A particle in a polyiamond of 33 triangles

·· ·· ▲A ▼B ▲C ▼D ▲E ·· ··
▼F ▲G ▼H ▲I ▼J ▲K ▼L ▲M ▼N
▲O ▼P ▲Q ▼R ▲S ▼T ▲U ▼V ··
▼W ▲X ▼Y ▲Z ▼a ▲b ▼c ▲d ··
·· ▼e ·· ▼f ▲g ·· ·· ·· ··

These equilateral triangles of side 1 are joined along their common edges. Bound the lowest eigenvalue λ₁ of the continuum −∇² with hard walls. How much must be known about the higher levels?

Bounds are rounded outwards (lower ones down, upper ones up), and the tabulated levels μ are rounded down and Ritz values up. Gaps come from the printed bounds.

The area is 33√3/4, so Faber–Krahn gives λ₁ ≥ 1.271. Along the three lattice directions, chord lengths ℓ are at most (5, 5, 4) in I and J; (5, 4, 4) in G, H, K, Q, R and Y; (4, 4, 4) in P, S, T, Z and a. Each chord costs at least π²/ℓ², |∇ψ|² is 2/3 of the three squared derivatives' sum, and no triangle, listed or not, has a smaller Σ1/ℓ² than the first, so λ₁ ≥ (2π²/3)(1/25 + 1/25 + 1/16) ≥ 0.9376.

Crouzeix–Raviart functions are linear on each triangle and match only at edge midpoints. Their lowest level μ obeys μu = 16u − 4s, where s sums u over the other edges of an edge's two triangles. By Collatz–Wielandt, the largest s/u for any positive u on the 40 inner edges bounds μ from below:

edge | u | s | s/u ≤
AB | 19 | 39 + 29 = 68 | 3.579
AH | 39 | 19 + 51 + 71 = 141 | 3.616
BC | 29 | 19 + 29 + 58 = 106 | 3.656
CD | 29 | 29 + 58 + 17 = 104 | 3.587
CJ | 58 | 29 + 29 + 80 + 75 = 213 | 3.673
DE | 17 | 29 + 31 = 60 | 3.530
EL | 31 | 17 + 60 + 36 = 113 | 3.646
FG | 28 | 51 + 49 = 100 | 3.572
GH | 51 | 39 + 28 + 49 + 71 = 187 | 3.667
GP | 49 | 28 + 51 + 36 + 65 = 180 | 3.674
HI | 71 | 39 + 51 + 80 + 89 = 259 | 3.648
IJ | 80 | 58 + 71 + 89 + 75 = 293 | 3.663
IR | 89 | 71 + 80 + 85 + 90 = 326 | 3.663
JK | 75 | 58 + 80 + 60 + 77 = 275 | 3.667
KL | 60 | 31 + 75 + 77 + 36 = 219 | 3.650
KT | 77 | 75 + 60 + 83 + 64 = 282 | 3.663
LM | 36 | 31 + 60 + 17 + 24 = 132 | 3.667
MN | 17 | 36 + 24 = 60 | 3.530
MV | 24 | 36 + 17 + 35 = 88 | 3.667
OP | 36 | 49 + 16 + 65 = 130 | 3.612
OW | 16 | 36 + 22 = 58 | 3.625
PQ | 65 | 49 + 36 + 85 + 68 = 238 | 3.662
QR | 85 | 89 + 65 + 68 + 90 = 312 | 3.671
QY | 68 | 65 + 85 + 45 + 55 = 250 | 3.677
RS | 90 | 89 + 85 + 83 + 74 = 331 | 3.678
ST | 83 | 77 + 90 + 74 + 64 = 305 | 3.675
Sa | 74 | 90 + 83 + 56 + 43 = 272 | 3.676
TU | 64 | 77 + 83 + 35 + 40 = 235 | 3.672
UV | 35 | 24 + 64 + 40 = 128 | 3.658
Uc | 40 | 64 + 35 + 28 + 19 = 146 | 3.650
WX | 22 | 16 + 45 + 19 = 80 | 3.637
XY | 45 | 68 + 22 + 19 + 55 = 164 | 3.645
Xe | 19 | 22 + 45 = 67 | 3.527
YZ | 55 | 68 + 45 + 56 + 33 = 202 | 3.673
Za | 56 | 74 + 55 + 33 + 43 = 205 | 3.661
Zf | 33 | 55 + 56 + 9 = 120 | 3.637
ab | 43 | 74 + 56 + 28 = 158 | 3.675
bc | 28 | 40 + 43 + 19 = 102 | 3.643
cd | 19 | 40 + 28 = 68 | 3.579
fg | 9 | 33 | 3.667

So μ ≥ 16 − 4×331/90 = 58/45, from RS. Liu's bound 1/λ₁ ≤ 1/μ + (0.1893h)² allows for what such functions miss on triangles of side h. With h = 1 it gives λ₁ ≥ 1.231. From above, take a continuous piecewise linear ψ with these values on the lattice with h = 1/2, where dots lie on the wall:

             ·   ·   ·   ·   ·
           ·   5   7   7   5   ·
 ·   ·   ·   7  12  13  11   7   ·   ·   ·
   ·   3   9  15  18  17  13   7   2   ·
     ·   8  15  19  20  17  12   5   ·
   ·   6  12  17  19  18  14   7   ·
 ·   3   8  12  15  15  13   8   ·
   ·   4   6   9   9   8   6   2   ·
     ·   2   ·   3   ·   ·   ·   ·   ·
       ·   ·   ·   1   ·
         ·       ·   ·   ·

With Σψ² = 5969 and Σψψ′ = 16176 over neighbouring pairs, λ₁ ≤ 32(17907 − 16176)/(17907 + 16176) ≤ 1.626. On finer meshes, the same two methods give:

h | edges | μ | lower | upper | gap/upper | time
1/2 | 179 | 1.460 | 1.441 | 1.616 | 11% | 20 ms
1/4 | 754 | 1.5005 | 1.495 | 1.556 | 3.9% | 40 ms
1/8 | 3092 | 1.5155 | 1.514 | 1.536 | 1.4% | 0.1 s
1/16 | 12520 | 1.52127 | 1.5209 | 1.5291 | 0.54% | 1.2 s (also bounding λ₂ to λ₅)

The finest mesh also proves λ₂ ≥ ρ = 3.44. For a normalized trial state u of energy Λ < ρ and a field σ with div σ = −Λu, let η² = ∫|σ − ∇u|². Lehmann–Goerisch gives 1/λ₁ ≤ 1/Λ + ρη²/(Λ²(ρ − Λ)).

degree | triangles | η² | lower | upper Λ | gap/upper | time
2 | 132 | 0.015 | 1.509 | 1.536 | 1.8% | 30 ms
4 | 132 | 0.0035 | 1.5209 | 1.5272 | 0.41% | 30 ms
2 | 252, graded | 0.002101 | 1.5230 | 1.526868 | 0.25% | 30 ms
4 | 372, graded | 1.7×10⁻⁵ | 1.524976 | 1.525007 | 0.0020% | 80 ms

Keep degree 4 without grading, whose lowest Ritz values are 1.5272, 3.457, 4.197 and 6.101. With n states, ρ must bound level n + 1 and exceed the n-th of these.

n | source of ρ | ρ | λ₁ ≥ | gap/1.5272
1 | two equal discs (Krahn–Szegő) | 2.54 | 1.5185 | 0.57%
1 | h = 1/2 | 3.18 | 1.5205 | 0.44%
1 | h = 1/4 | 3.36 | 1.5208 | 0.42%
1 | h = 1/16 | 3.44 | 1.5209 | 0.41%
2 | h = 1/16 | 4.17 | 1.5216 | 0.37%
4 | h = 1/16 | 6.92 | 1.5227 | 0.29%